Bound states of a network with eight attractive vertices and one lead

The wires are AB, CJ, DG, GH, HJ, IK, KL of length 1; AC, BD, DE, DF, FI, GL of length 2. A half-infinite lead starts at I. A continuous ψ has the energy ∫ψ′² + Σαψ(vertex)², with α = −3 at D, K and L; α = −2 at A, B, H, I and J; α = 0 at E and G; α = 2 at C and F. Count the levels λ = −κ² below the continuum, and bound them.

Bounds on λ and κ are rounded outwards (lower ones down, upper ones up), and for the supersolution κ coth κℓ is rounded down and κ/sinh κℓ up. Percentages and factors come from the printed bounds, and are rounded up.

For given vertex values, named after the vertices, the least energy is approached with ψ linear on the wires and nearly constant on the leads:

−A²/2 − B²/2 + 7C²/2 − D²/2 + E²/2 + 3F² + 5G²/2 − I²/2 − K² − 3L²/2 − 2AB − AC − BD − 2CJ − DE − DF − 2DG − FI − 2GH − GL − 2HJ − 2IK − 2KL
= (1/2)(E − D)² − (1/2)(A + 2B + C)² + (3/2)(B + 2C/3 − D/3)² + (10/3)(C + D/10 − 3J/10)² + 3(F − D/6 − I/6)² − (7/12)(I + D/7 + 12K/7)² − (3/10)(J − D/3 + 10H/3)² + (10/3)(H − D/10 − 3G/10)² − (89/70)(D + 77G/89 − 10K/89)² + (561/178)(G − 2K/51 − 89L/561)² + (37/51)(K − 52L/37)² − (1226/407)L².

With five negative squares, there are exactly five negative levels.

Cutting every wire at its midpoint lowers all levels, and forcing ψ = 0 at a vertex's neighbours raises the lowest. Either way, each attractive vertex is left at the centre of a star, whose κ solves one equation.

vertex | cut star | pinned star
A, B | κ[tanh(κ/2) + tanh(κ)] = 2, κ ≤ 1.362 | κ[coth(κ) + coth(2κ)] = 2, κ ≥ 0.742
D | κ[tanh(κ/2) + 3 tanh(κ)] = 3, κ ≤ 1.058 | κ[coth(κ) + 3 coth(2κ)] = 3, κ ≥ 0.474
H, J | κ[2 tanh(κ/2)] = 2, κ ≤ 1.544 | unbound: Σ1/ℓ = 2 ≥ 2
I | κ[1 + tanh(κ/2) + tanh(κ)] = 2, κ ≤ 0.926 | κ[1 + coth(κ) + coth(2κ)] = 2, κ ≥ 0.368
K | κ[2 tanh(κ/2)] = 3, κ ≤ 1.981 | κ[2 coth(κ)] = 3, κ ≥ 1.28
L | κ[tanh(κ/2) + tanh(κ)] = 3, κ ≤ 1.803 | κ[coth(κ) + coth(2κ)] = 3, κ ≥ 1.4

So −3.93 ≤ λ₁ ≤ −1.96.

For given vertex values, the least energy plus κ²∫ψ² is a quadratic form. Its matrix Q has the diagonal α + κ×(leads) + Σκ coth κℓ and the off-diagonals −κ/sinh κℓ. At κ = 1.77, (κ coth κℓ, κ/sinh κℓ) is (1.875, 0.621) for ℓ = 1; (1.772, 0.103) for ℓ = 2. Rounded down and applied to (1, 1, 1, 1, 1, 1, 1, 1, 4, 1, 20, 20), Q gives

A: 1.647×1 − 0.621×1 − 0.103×1 = 0.923
B: 1.647×1 − 0.621×1 − 0.103×1 = 0.923
C: 5.647×1 − 0.103×1 − 0.621×1 = 4.923
D: 4.191×1 − 0.103×(1 + 1 + 1) − 0.621×1 = 3.261
E: 1.772×1 − 0.103×1 = 1.669
F: 5.544×1 − 0.103×(1 + 4) = 5.029
G: 5.522×1 − 0.621×(1 + 1) − 0.103×20 = 2.22
H: 1.750×1 − 0.621×(1 + 1) = 0.508
I: 3.417×4 − 0.103×1 − 0.621×20 = 1.145
J: 1.750×1 − 0.621×(1 + 1) = 0.508
K: 0.750×20 − 0.621×(4 + 20) = 0.096
L: 0.647×20 − 0.103×1 − 0.621×20 = 0.417

Such a positive vector with no negative row (a supersolution) makes Q positive semidefinite, so λ₁ ≥ −3.1329. In general Q has one negative pivot for each level below −κ². Take the pivots from A to L.

At κ = 1.761 they are 1.63, 1.39, 5.62, 4.15, 1.76, 5.53, 5.41, 1.66, 3.39, 1.43, 0.622, 0.0043, and at 1.76 the negative one is L's −3.2×10⁻⁵, so −3.1012 ≤ λ₁ ≤ −3.0976.
At κ = 1.281 they are 0.792, 0.040, 3.81, 1.16, 1.26, 4.56, 3.76, 0.832, 2.06, 0.030, −0.298, 1.71, and at 1.28 the negative ones are J's −0.024 and K's −0.30, so −1.6410 ≤ λ₂ ≤ −1.6384.
At κ = 1.234 they are 0.714, −0.148, 5.01, 2.50, 1.23, 4.49, 3.93, 0.768, 1.94, 0.0054, −0.393, 0.949, and at 1.233 the negative ones are B's −0.15, K's −0.39 and L's −0.029, so −1.5228 ≤ λ₃ ≤ −1.5202.
At κ = 0.962 they are 0.295, −2.22, 4.33, 1.34, 0.942, 3.94, 2.99, 0.334, 1.24, −1.79, −1.02, 0.0014, and at 0.961 the negative ones are B's −2.2, J's −1.8, K's −1.0 and L's −0.0017, so −0.9255 ≤ λ₄ ≤ −0.9235.
At κ = 0.692 they are −0.061, 14.1, 3.93, 0.494, 0.507, 3.14, 0.050, −16.9, 0.594, −0.119, −1.80, 0.111, and at 0.691 the negative ones are A's −0.062, H's −91, J's −0.16, K's −1.9 and L's −0.13, so −0.4789 ≤ λ₅ ≤ −0.4774.

Against those upper bounds, κ² of the deepest cut stars overstates the binding energies by at most 27%, 99%, 57%, a factor of 2.6 and a factor of 3.9, and the supersolution, with κ set just above the numerical ground state's, overstates the first by at most 1.2%.